Is the CCSD density matrix that of any state? Aminoborane (H₂BNH₂) with its H1–B–N–H3 dihedral at 140°, (8e, 8o)

The model geometry is planar C2v, with these bond lengths in Å: B–N 1.39; B–H1, B–H2 1.21; N–H3, N–H4 1.01. Angles: H1–B–N 119°, H3–N–B 123°. From there the two halves turn rigidly about B–N, until the dihedral H1–B–N–H3 is 140°. H is the Coulomb Hamiltonian of 8 electrons in the 8 natural orbitals of a ¹A CASSCF/def2-SVP solution, with 4 inner orbitals (3 a, 1 b) kept full. This finite model is defined by its integrals in double precision, and its lower bounds say nothing about the continuum.

Orbitals (C2 labels; main atomic weights; outer means beyond the valence shells):
1 (a): σ(B–N); N 2s 55%, B 2p 22%
2 (a): σ(B–N, N–H); N 2p 58%, H3/H4 1s 28%
3 (b): σ(N–H); N 2p 60%, H3/H4 1s 37%
4 (b): π(B–N); N 2p 84%, B 2p 14%
5 (b): partly outer N p
6 (a): σ*(N–H); H3/H4 1s 56%, N 2p 18%
7 (b): σ*(N–H); H3/H4 1s 54%, N 2p 34%
8 (a): σ*(B–N); B 2p 33%, B 2s 23%, N 2s 20%, non-valence 12%

The determinant Φ with occupations |22220000⟩ lies at −81.4131 hartree. E is H's lowest singlet eigenvalue, in millihartree (mEh) from there, and −E will be called the correlation energy. Which positivity conditions do the CCSD moments break, and does that take the CCSD energy below E?

Energy bounds are rounded outwards (lower ones down, upper ones up), and the Hartree–Fock, MP2, CCSD and CCSD(T) energies towards E. The bounds' gaps, and the percentages that follow, come from the printed numbers.

⟨H⟩ is linear in the one- and two-electron density matrices (the moments), so its minimum under conditions that every state obeys is a lower bound, here certified in interval arithmetic. The minimizing moments are called the optimum. With annihilators a, occupations n = a†a and their total N, ⟨B†B⟩ ≥ 0 for any linear combination B of monomials aa (D), a†a† (Q) or a†a (G). For aaa (T1) or a†aa (T2), the three-electron terms cancel in ⟨B†B + BB†⟩ ≥ 0. The moments are spin-invariant, and obey the sum rules ⟨X(N − 8)⟩ = ⟨XS_z⟩ = 0 for X = 1 or a†a.

Full CI (900 ¹A functions) gives a state Ψ with the leading weights |22220000⟩ 0.958, |22202000⟩ 0.0056, |21120110⟩ 0.0051, |22111010⟩ 0.0042, |12211001⟩ 0.0041, |21211100⟩ 0.0036. Ψ proves E ≤ −107.914 and is numerically exact, so a lower bound's gap to that is its own slack. MP2, CCSD (iterated from the CISD amplitudes) and CCSD(T) are floating-point values for the same H, on the restricted Hartree–Fock solution that Φ relaxes to. Its HOMO–LUMO gap is 1.10 hartree. In mEh from Φ, it lies at −0.143, MP2 at −99.140, CCSD at −107.308 and CCSD(T) at −107.476.

The CCSD moments are symmetrized matrix elements between its left (Λ) and right states. They obey the sum rules and give its energy, but since the two states differ, squares need not be positive. Like the optima, they are uncertified. In this selection, n with no arrow counts both spins, and S is an orbital's spin.
rounded mean of | Ψ | CCSD | DQG+T1+T2 | DQG
n₁ | 1.985 | 1.986 | 1.985 | 1.981
n₂ | 1.979 | 1.980 | 1.979 | 1.977
n₃ | 1.977 | 1.978 | 1.977 | 1.976
n₄ | 1.972 | 1.973 | 1.972 | 1.969
n₅ | 0.027 | 0.026 | 0.027 | 0.031
n₆ | 0.021 | 0.021 | 0.022 | 0.023
n₇ | 0.021 | 0.021 | 0.021 | 0.024
n₈ | 0.016 | 0.016 | 0.017 | 0.019
a†₅↑a†₅↓a₄↓a₄↑ | −0.076 | −0.076 | −0.076 | −0.081
a†₇↑a†₇↓a₃↓a₃↑ | −0.059 | −0.059 | −0.060 | −0.066
a†₆↑a†₆↓a₂↓a₂↑ | −0.053 | −0.053 | −0.053 | −0.058
S₄·S₅ | −0.008 | −0.008 | −0.008 | −0.008
S₃·S₇ | −0.006 | −0.006 | −0.006 | −0.005

An eigenvalue is the least value of a condition's mean square over B with coefficients of norm 1. For the CCSD moments:
condition | eigenvalue | its operator B
D | −0.00007 | 0.95 a₅↓a₅↑ − 0.21 a₇↓a₇↑ − 0.14 a₆↓a₆↑ + 0.13 a₇↓a₅↑ − 0.13 a₇↑a₅↓ + …
Q | −0.00006 | 0.83 a†₄↑a†₄↓ − 0.34 a†₃↑a†₃↓ − 0.34 a†₂↑a†₂↓ − 0.18 a†₃↑a†₄↓ + 0.18 a†₃↓a†₄↑ + …
G | −0.00006 | 0.80 a†₄↑a₅↓ + 0.42 a†₃↑a₇↓ − 0.29 a†₂↑a₆↓ − 0.20 a†₃↑a₅↓ + 0.20 a†₄↑a₇↓ + …
T1 | above −10⁻⁵ | –
T2 | above −10⁻⁵ | –

CCSD violates D, for example on orbitals 3 [σ(N–H)], 4 [π(B–N)], 5 [partly outer N p] and 7 [σ*(N–H)]. Take B₁ = a₄↑a₃↑ and B₂ = a₇↑a₅↑.
rounded mean of | Ψ | CCSD
B₁†B₁ = n₃↑n₄↑ | 0.975715 | 0.975963
B₂†B₂ = n₅↑n₇↑ | 0.000858 | 0.000606
B₁†B₂ = a†₃↑a†₄↑a₇↑a₅↑ | −0.025310 | −0.024805
In the last column the cross term's size exceeds the Cauchy–Schwarz limit √(0.975963×0.000606) = 0.024319. For B = B₁ + 36B₂, ⟨B†B⟩ = 0.975963 + 1296×0.000606 − 72×0.024805 = −0.024621, against 0.265363 in Ψ.

CCSD violates Q, for example on orbitals 3 [σ(N–H)], 4 [π(B–N)], 5 [partly outer N p] and 7 [σ*(N–H)]. Take B₁ = a†₅↑a†₇↑ and B₂ = a†₃↑a†₄↑.
rounded mean of | Ψ | CCSD
B₁†B₁ = (1−n₅↑)(1−n₇↑) = 1 − n₅↑ − n₇↑ + n₅↑n₇↑ | 0.976869 | 0.977119
B₂†B₂ = (1−n₃↑)(1−n₄↑) = 1 − n₃↑ − n₄↑ + n₃↑n₄↑ | 0.000869 | 0.000606
B₁†B₂ = a₇↑a₅↑a†₃↑a†₄↑ = a†₃↑a†₄↑a₇↑a₅↑ | −0.025310 | −0.024805
In the last column the cross term's size exceeds the Cauchy–Schwarz limit √(0.977119×0.000606) = 0.024334. For B = B₁ + 36B₂, ⟨B†B⟩ = 0.977119 + 1296×0.000606 − 72×0.024805 = −0.023465, against 0.280773 in Ψ.

CCSD violates G, for example on orbitals 3 [σ(N–H)], 4 [π(B–N)], 5 [partly outer N p] and 7 [σ*(N–H)]. Take B₁ = a†₅↑a₃↓, B₂ = a†₄↑a₇↓ and B₃ = a†₃↑a₅↓.
rounded mean of | Ψ | CCSD
B₁†B₁ = n₃↓(1−n₅↑) = n₃↓ − n₃↓n₅↑ | 0.977015 | 0.977272
B₂†B₂ = (1−n₄↑)n₇↓ = n₇↓ − n₄↑n₇↓ | 0.001708 | 0.001460
B₃†B₃ = (1−n₃↑)n₅↓ = n₅↓ − n₃↑n₅↓ | 0.001698 | 0.001446
B₁†B₂ = a†₃↓a₅↑a†₄↑a₇↓ = a†₃↓a†₄↑a₇↓a₅↑ | −0.037973 | −0.037515
B₁†B₃ = a†₃↓a₅↑a†₃↑a₅↓ = −a†₃↑a†₃↓a₅↓a₅↑ | 0.004188 | 0.004193
B₂†B₃ = a†₇↓a₄↑a†₃↑a₅↓ = −a†₃↑a†₇↓a₅↓a₄↑ | −0.000421 | −0.000424
For B = B₁ + 25B₂ + 5B₃, the last column gives ⟨B†B⟩ = 0.977272 + 625×0.001460 + 25×0.001446 − 50×0.037515 + 10×0.004193 − 250×0.000424 = −0.013898, against 0.124945 in Ψ.

The lower bounds L are:
conditions | L | gap over −E | seconds
DQ | −783.847 | 626% | 0.3
DQG | −118.365 | 9.7% | 0.7
DQG+T1 | −111.260 | 3.1% | 1.5
DQG+T1+T2 | −108.245 | 0.31% | 9.1
Each comes with an identity ⟨H⟩ − L = a sum of squares, which holds for any moments that obey the sum rules. Split by condition, the certificates found give, in mEh:
certificate | moments | D | Q | G | T1 | T2 | rounding | ⟨H⟩ − L
DQ | Ψ | 351.916 | 324.016 | – | – | – | 0.001 | 675.933
DQ | CCSD | 352.394 | 324.146 | – | – | – | −0.001 | 676.539
DQG | Ψ | 0.919 | 1.320 | 8.211 | – | – | 0.001 | 10.451
DQG | CCSD | 0.893 | 1.262 | 8.902 | – | – | 0.000 | 11.057
DQG+T1 | Ψ | 0.064 | 0.130 | 1.285 | 1.865 | – | 0.002 | 3.346
DQG+T1 | CCSD | 0.000 | 0.009 | 2.104 | 1.839 | – | 0.000 | 3.952
DQG+T1+T2 | Ψ | 0.002 | 0.003 | 0.126 | 0.000 | 0.198 | 0.002 | 0.331
DQG+T1+T2 | CCSD | −0.001 | −0.003 | 0.637 | 0.000 | 0.305 | −0.001 | 0.937

CCSD is at least 0.606 mEh above E (about 0.56% of −E), although no state has its moments. CCSD(T) is at least 0.438 mEh above E (about 0.41% of −E). MP2 is at least 8.774 mEh above E (about 8.1% of −E).